The order of the low levels of B₃¹³⁺ (equilateral triangle, R = 0.6 bohr)

Two electrons move in the continuum around fixed nuclei: B(1), B(2) and B(3) form an equilateral triangle of side R, where R = 0.6. In atomic units Ĥ = h₁ + h₂ + 1/r₁₂, with h = −∇²/2 − 5/r_B(1) − 5/r_B(2) − 5/r_B(3). Energies omit the nuclear repulsion, 3·25/0.6 = 125. The point group is D3h, with B(1) at (0.35, 0, 0), B(2) at (−0.17, 0.30, 0) and B(3) at (−0.17, −0.30, 0). Levels are numbered 1¹A₁′, 2¹A₁′, … in each sector. How much of their order can be proved?

Bounds are rounded outwards (lower ones down, upper ones up). Gaps come from the printed numbers.

The states of h below −6 are counted by the eigenvalues above 1 of its Birman–Schwinger kernel. Expanding that in 1950 Sturmians, with a bound on the rest, shows that eigenvalue number 29 is at most 0.956, so there are only 28: 6×a₁′ + 6×e′ + 3×a₂″ + 3×e″ + a₂′. Gaussian orbitals |i⟩ approximate those, and a₂″ + 2×a₁′ + 2×e′ + e″ more allow for correlation. Bounds on their residuals prove h ≥ Σ eᵢ|i⟩⟨i| − 6(1 − P), where P projects on all 37. These are the main ones used below, with their radius about the centre of charge and their e:

orbital | √⟨r²⟩ | e
1a₁′ | 0.383 | −33.111
1e′ | 0.468 | −25.684
1a₂″ | 0.598 | −17.387
2a₁′ | 0.834 | −14.112
2e′ | 0.74 | −13.425
3a₁′ | 0.80 | −11.635
1e″ | 0.85 | −11.355
3e′ | 1.0 | −10.820
2a₂″ | 1.2 | −9.080

Without repulsion a configuration has its bare energy, the sum of its e. A state with an electron outside P is only known to lie above −33.111 − 6 = −39.111, a ceiling on every bound from these orbitals. Bazley's projection restores part of the repulsion: by Cauchy–Schwarz, 1/r₁₂ is at least the operator that is (Q r₁₂ Q)⁻¹ on a set Q of configurations and 0 elsewhere, so that replacement lowers every level. Here Q holds all 1369 products, and the true Ĥ in the same space gives upper bounds (21 s). Each gap is relative to the level's distance below the one-electron ion at −33.108.

level | leading configuration (uncertified) | its bare energy | lower | upper | gap
1¹A₁′ | (1a₁′)² over 99% | −33.111 − 33.111 = −66.222 | −63.832 | −63.706 | 0.41%
1³E′ | 1a₁′ 1e′ over 99% | −33.111 − 25.684 = −58.795 | −57.128 | −57.096 | 0.13%
1¹E′ | 1a₁′ 1e′ 98% | −33.111 − 25.684 = −58.795 | −56.187 | −55.968 | 0.96%
1³A₂′ | (1e′)² over 99% | −25.684 − 25.684 = −51.368 | −49.764 | −49.729 | 0.21%
2¹E′ | (1e′)² 97% | −25.684 − 25.684 = −51.368 | −49.313 | −49.135 | 1.1%
1³A₂″ | 1a₁′ 1a₂″ over 99% | −33.111 − 17.387 = −50.498 | −48.915 | −48.878 | 0.23%
2¹A₁′ | (1e′)² 98% | −25.684 − 25.684 = −51.368 | −48.867 | −48.580 | 1.9%
1¹A₂″ | 1a₁′ 1a₂″ 99% | −33.111 − 17.387 = −50.498 | −48.618 | −48.503 | 0.75%
1³A₁′ | 1a₁′ 2a₁′ over 99% | −33.111 − 14.112 = −47.223 | −45.920 | −45.896 | 0.19%
3¹A₁′ | 1a₁′ 2a₁′ 98% | −33.111 − 14.112 = −47.223 | −45.713 | −45.625 | 0.70%
2³E′ | 1a₁′ 2e′ over 99% | −33.111 − 13.425 = −46.536 | −45.117 | −45.054 | 0.53%
3¹E′ | 1a₁′ 2e′ 97% | −33.111 − 13.425 = −46.536 | −44.982 | −44.832 | 1.3%
2³A₁′ | 1a₁′ 3a₁′ 99% | −33.111 − 11.635 = −44.746 | −43.430 | −43.357 | 0.71%
4¹A₁′ | 1a₁′ 3a₁′ 98% | −33.111 − 11.635 = −44.746 | −43.362 | −43.228 | 1.3%
1³E″ | 1a₁′ 1e″ 99% | −33.111 − 11.355 = −44.466 | −43.210 | −43.155 | 0.55%
1¹E″ | 1a₁′ 1e″ 96% | −33.111 − 11.355 = −44.466 | −43.198 | −43.132 | 0.66%
3³E′ | 1a₁′ 3e′ 99% | −33.111 − 10.820 = −43.931 | −42.843 | −42.818 | 0.26%
4¹E′ | 1a₁′ 3e′ 98% | −33.111 − 10.820 = −43.931 | −42.776 | −42.717 | 0.61%
2³E″ | 1e′ 1a₂″ 99% | −25.684 − 17.387 = −43.071 | −41.506 | −41.465 | 0.49%
2¹E″ | 1e′ 1a₂″ 95% | −25.684 − 17.387 = −43.071 | −41.397 | −41.294 | 1.3%
2³A₂″ | 1a₁′ 2a₂″ over 99% | −33.111 − 9.080 = −42.191 | −41.242 | −41.199 | 0.53%
2¹A₂″ | 1a₁′ 2a₂″ 99% | −33.111 − 9.080 = −42.191 | −41.182 | −41.105 | 0.96%

The same calculation puts every other level at −40.136 or above, so exactly 6·1 + 6·2 + 5·3 + 5·6 = 63 states lie lower, counting each level's spin and spatial degeneracy. The proved order is 1¹A₁′ < 1³E′ < 1¹E′ < 1³A₂′ < 2¹E′ < 1³A₂″ < {2¹A₁′, 1¹A₂″} < 1³A₁′ < 3¹A₁′ < 2³E′ < 3¹E′ < {2³A₁′, 4¹A₁′} < {1³E″, 1¹E″} < 3³E′ < 4¹E′ < 2³E″ < 2¹E″ < 2³A₂″ < 2¹A₂″, with overlapping enclosures in braces. Repulsion puts 1³A₂″ below 2¹A₁′, although 1a₁′ 1a₂″ starts 0.870 above (1e′)².

Separate Temple–Lehmann bounds with correlated Gaussians narrow 1¹A₁′ to [−63.7116922, −63.7116598], 1³E′ to [−57.0972428, −57.0972098] and 1¹E′ to [−55.9788079, −55.9787137].

Where one configuration makes up at least half of both a triplet and a singlet of the same symmetry, the best of these enclosures test Hund's rule. The means are those of the pure configuration in each spin:

configuration | levels | ⟨r₁₂⟩ | ⟨1/r₁₂⟩ | singlet − triplet | lower level
1a₁′ 1e′ | 1³E′, 1¹E′ | 0.658, 0.455 | 1.71, 2.98 | [1.1184019, 1.1185291] | triplet
1a₁′ 1a₂″ | 1³A₂″, 1¹A₂″ | 0.704, 0.618 | 1.64, 2.06 | [0.260, 0.412] | triplet
1a₁′ 2a₁′ | 1³A₁′, 3¹A₁′ | 0.863, 0.838 | 1.35, 1.67 | [0.183, 0.295] | triplet
1a₁′ 2e′ | 2³E′, 3¹E′ | 0.780, 0.763 | 1.51, 1.72 | [0.072, 0.285] | triplet
1a₁′ 3a₁′ | 2³A₁′, 4¹A₁′ | 0.832, 0.824 | 1.41, 1.54 | [−0.005, 0.202] | undecided
1a₁′ 1e″ | 1³E″, 1¹E″ | 0.872, 0.865 | 1.34, 1.43 | [−0.043, 0.078] | undecided
1a₁′ 3e′ | 3³E′, 4¹E′ | 1.05, 1.04 | 1.13, 1.26 | [0.042, 0.126] | triplet
1e′ 1a₂″ | 2³E″, 2¹E″ | 0.715, 0.705 | 1.62, 1.78 | [0.068, 0.212] | triplet
1a₁′ 2a₂″ | 2³A₂″, 2¹A₂″ | 1.22, 1.21 | 0.996, 1.09 | [0.017, 0.137] | triplet